Two-electron density-matrix bounds for 1,2,4-triazine (C₃H₃N₃), (8e, 8o)

The model geometry is planar Cs, with these bond lengths in Å: C1–C2 1.40; C1–N3 1.32; C2–N1 1.32; N1–N2 1.30; C3–N2 1.32; C3–N3 1.33; C1–H1 1.08; C2–H2 1.08; C3–H3 1.08. Angles: N3–C1–C2 120°, N1–C2–C1 121°, C3–N3–C1 115°, H1–C1–C2 123°, H2–C2–C1 123°, H3–C3–N3 117°. H is the Coulomb Hamiltonian of 8 electrons in the 8 natural orbitals of a ¹A′ CASSCF/cc-pVDZ solution, with 17 inner orbitals (15 a′, 2 a″) kept full. This finite model is defined by its integrals in double precision, and its lower bounds say nothing about the continuum.

Orbitals (Cs labels; main atomic weights):
1 (a′): σ(C–C, C–H); C2 2s 22%, C1 2s 21%, C2 2p 17%
2 (a′): σ(C1–H1, C2–H2); H1 1s 24%, H2 1s 21%, C1 2p 20%
3 (a′): σ(C–C, C–H); C2 2p 39%, C1 2p 37%
4 (a″): π(C1–C2); C2 2p 43%, C1 2p 37%
5 (a″): π*(C1–C2); C1 2p 44%, C2 2p 38%
6 (a′): σ*(C1–C2, C1–H1); C1 2s 28%, C2 2s 25%, C1/C2 2p 24%
7 (a′): σ*(C1–H1, C2–H2); H2 1s 32%, H1 1s 23%, C2 2p 13%
8 (a′): σ*(C–C, C–H); C1 2p 32%, C2 2p 29%, H1 1s 19%

The determinant Φ with occupations |22220000⟩ lies at −278.6623 hartree. E is H's lowest singlet eigenvalue, in millihartree (mEh) from there, and −E will be called the correlation energy. How closely does each positivity condition bound E, and what does it forbid?

Energy bounds are rounded outwards (lower ones down, upper ones up). The gaps and percentages that follow come from the printed numbers, and are rounded down where marked ≥.

⟨H⟩ is linear in the one- and two-electron density matrices (the moments), so its minimum under conditions that every state obeys is a lower bound, here certified in interval arithmetic. The minimizing moments are called the optimum. With annihilators a, occupations n = a†a and their total N, ⟨B†B⟩ ≥ 0 for any linear combination B of monomials aa (D), a†a† (Q) or a†a (G). For aaa (T1) or a†aa (T2), the three-electron terms cancel in ⟨B†B + BB†⟩ ≥ 0. The moments are spin-invariant, and obey the sum rules ⟨X(N − 8)⟩ = ⟨XS_z⟩ = 0 for X = 1 or a†a. So the 8 electrons form 10 singlet and 18 triplet pairs, as do the 8 holes. The 616 distinct moments fill blocks of these sizes.
operators | A′ | A″
D, Q, spin 0 | 24 | 12
D, Q, spin 1 | 16 | 12
G, spin 0 | 40 | 24
G, spin 1 | 40 | 24
T1, spin 1/2 | 94 | 74
T1, spin 3/2 | 26 | 30
T2, spin 1/2 | 288 | 224
T2, spin 3/2 | 120 | 104

H couples Φ by V = 104 mEh to a function with occupations |22202000⟩ that lies Δ = 847 above it, so those two alone reach about Δ/2 − √(V² + Δ²/4) = −13. Full CI (924 ¹A′ functions) gives a state Ψ with the leading weights |22220000⟩ 0.957, |22202000⟩ 0.010, |22111001⟩ 0.0036, |12211100⟩ 0.0035, |21120011⟩ 0.0033, |11220110⟩ 0.0025 and occupations 1.985, 1.981, 1.978, 1.968, 0.033, 0.020, 0.018, 0.016. Ψ proves E ≤ −79.2747 and is numerically exact, so a lower bound's gap to that is its own slack. Among cheaper upper bounds, CISD (87 functions) gives −76.3, CISDT (299 functions) gives −76.5 and CISDTQ (625 functions) gives −79.234.

In the ladder, Pauli caps each spin orbital at one electron. An eigenvalue is the least value of a condition's mean square over B with coefficients of norm 1, and the last column has those below −10⁻⁵ of the next two conditions, at each optimum.
conditions | E ≥ | gap | gap over −E | seconds | eigenvalues
D | −4343 | 4263.7253 | 5378% | 0.2 | Q −3.0, G −12
D+Pauli | −2771 | 2691.7253 | 3395% | 0.2 | Q −1.0, G −3.8
DQ | −485 | 405.7253 | 512% | 0.2 | G −2.1, T1 −0.41
DG | −89.51 | 10.2353 | 13% | 0.3 | Q −0.025, T1 −0.023
DQG | −86.22 | 6.9453 | 8.8% | 0.4 | T1 −0.0038, T2 −0.0061
DQG+T1 | −80.896 | 1.6213 | 2.0% | 1 | T2 −0.0014
DQG+T2 | −79.4664 | 0.1917 | 0.24% | 5.1 | –
DQG+T1+T2 | −79.4648 | 0.1901 | 0.24% | 5.3 | –

D alone lets orbital 2 [σ(C1–H1, C2–H2)] hold 3.78 electrons, and Pauli closes 37% of the D gap.

The D+Pauli optimum violates Q, for example on orbitals 1, 3 [σ(C–C, C–H)]. Take B₁ = a†₃↑a†₃↓ and B₂ = a†₁↑a†₁↓.
rounded mean of | Ψ | D+Pauli
B₁†B₁ = (1−n₃↑)(1−n₃↓) = 1 − n₃↑ − n₃↓ + n₃↑n₃↓ | 0.004 | 0.395
B₂†B₂ = (1−n₁↑)(1−n₁↓) = 1 − n₁↑ − n₁↓ + n₁↑n₁↓ | 0.002 | −0.014
B₁†B₂ = a₃↓a₃↑a†₁↑a†₁↓ = a†₁↑a†₁↓a₃↓a₃↑ | 0.002 | −0.837
The last column's −0.014 for B₂ is already impossible, and the cross term makes it worse. For B = B₁ + B₂, ⟨B†B⟩ = 0.395 − 0.014 − 2×0.837 = −1.293, against 0.010 in Ψ. In all, Q closes 85% of the D+Pauli gap. Imposing this 2×2 block alone gives E ≥ −2744, or 1.2% of the gain from Q. All of Q on these 2 orbitals gives E ≥ −2620, or 6.6% of that gain.

The DQ optimum violates G, for example on orbitals 1 [σ(C–C, C–H)], 2 [σ(C1–H1, C2–H2)], 4 [π(C1–C2)] and 5 [π*(C1–C2)]. Take B₁ = a†₁↑a₄↓ and B₂ = a†₂↑a₅↓.
rounded mean of | Ψ | DQ
B₁†B₁ = (1−n₁↑)n₄↓ = n₄↓ − n₁↑n₄↓ | 0.006 | 0.118
B₂†B₂ = (1−n₂↑)n₅↓ = n₅↓ − n₂↑n₅↓ | 0.001 | 0.116
B₁†B₂ = a†₄↓a₁↑a†₂↑a₅↓ = −a†₂↑a†₄↓a₅↓a₁↑ | 0.000 | 0.231
In the last column the cross term's size exceeds the Cauchy–Schwarz limit √(0.118×0.116) = 0.117. For B = B₁ − B₂, ⟨B†B⟩ = 0.118 + 0.116 − 2×0.231 = −0.228, against 0.007 in Ψ. In all, G closes 98% of the DQ gap. Imposing this 2×2 block alone gives E ≥ −482, or 0.8% of the gain from G. All of G on these 4 orbitals gives E ≥ −442, or 11% of that gain.

The DG optimum violates Q, for example on orbitals 2 [σ(C1–H1, C2–H2)], 4 [π(C1–C2)] and 5 [π*(C1–C2)]. Take B₁ = a†₅↑a†₅↓, B₂ = a†₄↑a†₄↓ and B₃ = a†₂↑a†₂↓.
rounded mean of | Ψ | DG
B₁†B₁ = (1−n₅↑)(1−n₅↓) = 1 − n₅↑ − n₅↓ + n₅↑n₅↓ | 0.978 | 0.977
B₂†B₂ = (1−n₄↑)(1−n₄↓) = 1 − n₄↑ − n₄↓ + n₄↑n₄↓ | 0.011 | 0.014
B₃†B₃ = (1−n₂↑)(1−n₂↓) = 1 − n₂↑ − n₂↓ + n₂↑n₂↓ | 0.004 | 0.006
B₁†B₂ = a₅↓a₅↑a†₄↑a†₄↓ = a†₄↑a†₄↓a₅↓a₅↑ | −0.101 | −0.111
B₁†B₃ = a₅↓a₅↑a†₂↑a†₂↓ = a†₂↑a†₂↓a₅↓a₅↑ | −0.014 | −0.051
B₂†B₃ = a₄↓a₄↑a†₂↑a†₂↓ = a†₂↑a†₂↓a₄↓a₄↑ | 0.002 | −0.008
For B = B₁ + 4B₂ + 4B₃, the last column gives ⟨B†B⟩ = 0.977 + 16×0.014 + 16×0.006 − 8×0.111 − 8×0.051 − 32×0.008 = −0.255, against 0.362 in Ψ. In all, Q closes 32% of the DG gap. Imposing this 3×3 block alone gives E ≥ −89.32, or 5.8% of the gain from Q. All of Q on these 3 orbitals gives E ≥ −89.32, or 5.8% of that gain.

The DQG optimum violates T1, for example on orbitals 3 [σ(C–C, C–H)], 6 [σ*(C1–C2, C1–H1)], 7 [σ*(C1–H1, C2–H2)] and 8 [σ*(C–C, C–H)]. Take B₁ = a₇↓a₆↑a₃↑ and B₂ = a₈↑a₇↓a₃↑ (braces are anticommutators).
rounded mean of | Ψ | DQG
{B₁†, B₁} = n₃↑n₆↑n₇↓ + (1−n₃↑)(1−n₆↑)(1−n₇↓) = 1 − n₃↑ − n₆↑ − n₇↓ + n₃↑n₆↑ + n₃↑n₇↓ + n₆↑n₇↓ | 0.0074 | 0.0047
{B₂†, B₂} = n₃↑n₇↓n₈↑ + (1−n₃↑)(1−n₇↓)(1−n₈↑) | 0.0052 | 0.0010
{B₁†, B₂} = −[n₃↑n₇↓ − (1−n₃↑)(1−n₇↓)]a†₆↑a₈↑ = (1 − n₃↑ − n₇↓)a†₆↑a₈↑ | −0.0038 | −0.0045
In the last column the cross term's size exceeds the Cauchy–Schwarz limit √(0.0047×0.0010) = 0.0022. For B = B₁ + B₂, ⟨B†B + BB†⟩ = 0.0047 + 0.0010 − 2×0.0045 = −0.0033, against 0.0050 in Ψ. In all, T1 closes 77% of the DQG gap. Imposing this 2×2 block alone gives E ≥ −86.17, or 0.9% of the gain from T1. All of T1 on these 4 orbitals gives E ≥ −86.13, or 1.7% of that gain.

The DQG optimum violates T2, for example on orbitals 2 [σ(C1–H1, C2–H2)], 3 [σ(C–C, C–H)], 6 [σ*(C1–C2, C1–H1)] and 8 [σ*(C–C, C–H)]. Take B₁ = a†₂↓a₆↑a₃↑ and B₂ = a†₂↓a₈↑a₃↑.
rounded mean of | Ψ | DQG
{B₁†, B₁} = (1−n₂↓)n₃↑n₆↑ + n₂↓(1−n₃↑)(1−n₆↑) = n₂↓ − n₂↓n₃↑ − n₂↓n₆↑ + n₃↑n₆↑ | 0.0078 | 0.0064
{B₂†, B₂} = (1−n₂↓)n₃↑n₈↑ + n₂↓(1−n₃↑)(1−n₈↑) | 0.0053 | 0.0016
{B₁†, B₂} = [(1−n₂↓)n₃↑ − n₂↓(1−n₃↑)]a†₆↑a₈↑ = −(n₂↓ − n₃↑)a†₆↑a₈↑ | 0.0039 | 0.0047
In the last column the cross term's size exceeds the Cauchy–Schwarz limit √(0.0064×0.0016) = 0.0032. For B = B₁ − 2B₂, ⟨B†B + BB†⟩ = 0.0064 + 4×0.0016 − 4×0.0047 = −0.0060, against 0.0134 in Ψ. In all, T2 closes 97% of the DQG gap. Imposing this 2×2 block alone gives E ≥ −86.20, or 0.3% of the gain from T2. All of T2 on these 4 orbitals gives E ≥ −86.16, or 0.9% of that gain.

T2 closes 88% of the DQG+T1 gap. Its eigenvalue −0.0014 at that optimum belongs to B = 0.24 a†₆↑a₇↑a₂↑ + 0.23 a†₂↓a₃↓a₂↑ − 0.22 a†₁↓a₂↓a₂↑ − 0.21 a†₅↑a₆↑a₄↑ + 0.21 a†₆↓a₇↓a₂↑ + …

The optima's moments, here and above, are uncertified. In this selection, n with no arrow counts both spins, and S is an orbital's spin.
rounded mean of | Ψ | DQG+T1+T2 | DQG+T1 | DQG | DQ
n₁ | 1.985 | 1.985 | 1.984 | 1.982 | 1.413
n₂ | 1.981 | 1.981 | 1.980 | 1.978 | 1.231
n₃ | 1.978 | 1.978 | 1.977 | 1.978 | 1.420
n₄ | 1.968 | 1.967 | 1.967 | 1.962 | 1.553
n₅ | 0.033 | 0.033 | 0.035 | 0.038 | 0.447
n₆ | 0.020 | 0.020 | 0.021 | 0.021 | 0.564
n₇ | 0.018 | 0.018 | 0.019 | 0.021 | 0.770
n₈ | 0.016 | 0.017 | 0.017 | 0.019 | 0.602
a†₅↑a†₅↓a₄↓a₄↑ | −0.101 | −0.102 | −0.102 | −0.103 | −0.281
a†₇↑a†₇↓a₂↓a₂↑ | −0.043 | −0.043 | −0.041 | −0.042 | −0.047
a†₈↑a†₈↓a₃↓a₃↑ | −0.039 | −0.039 | −0.041 | −0.050 | 0.001
S₄·S₅ | −0.006 | −0.006 | −0.006 | −0.005 | 0.000

So −79.4648 ≤ E ≤ −79.2747. CISD provably holds at least 76.3/86.22 ≥ 88.4% of the correlation energy by DQG, and 76.3/79.4648 ≥ 96.0% by DQG+T1+T2.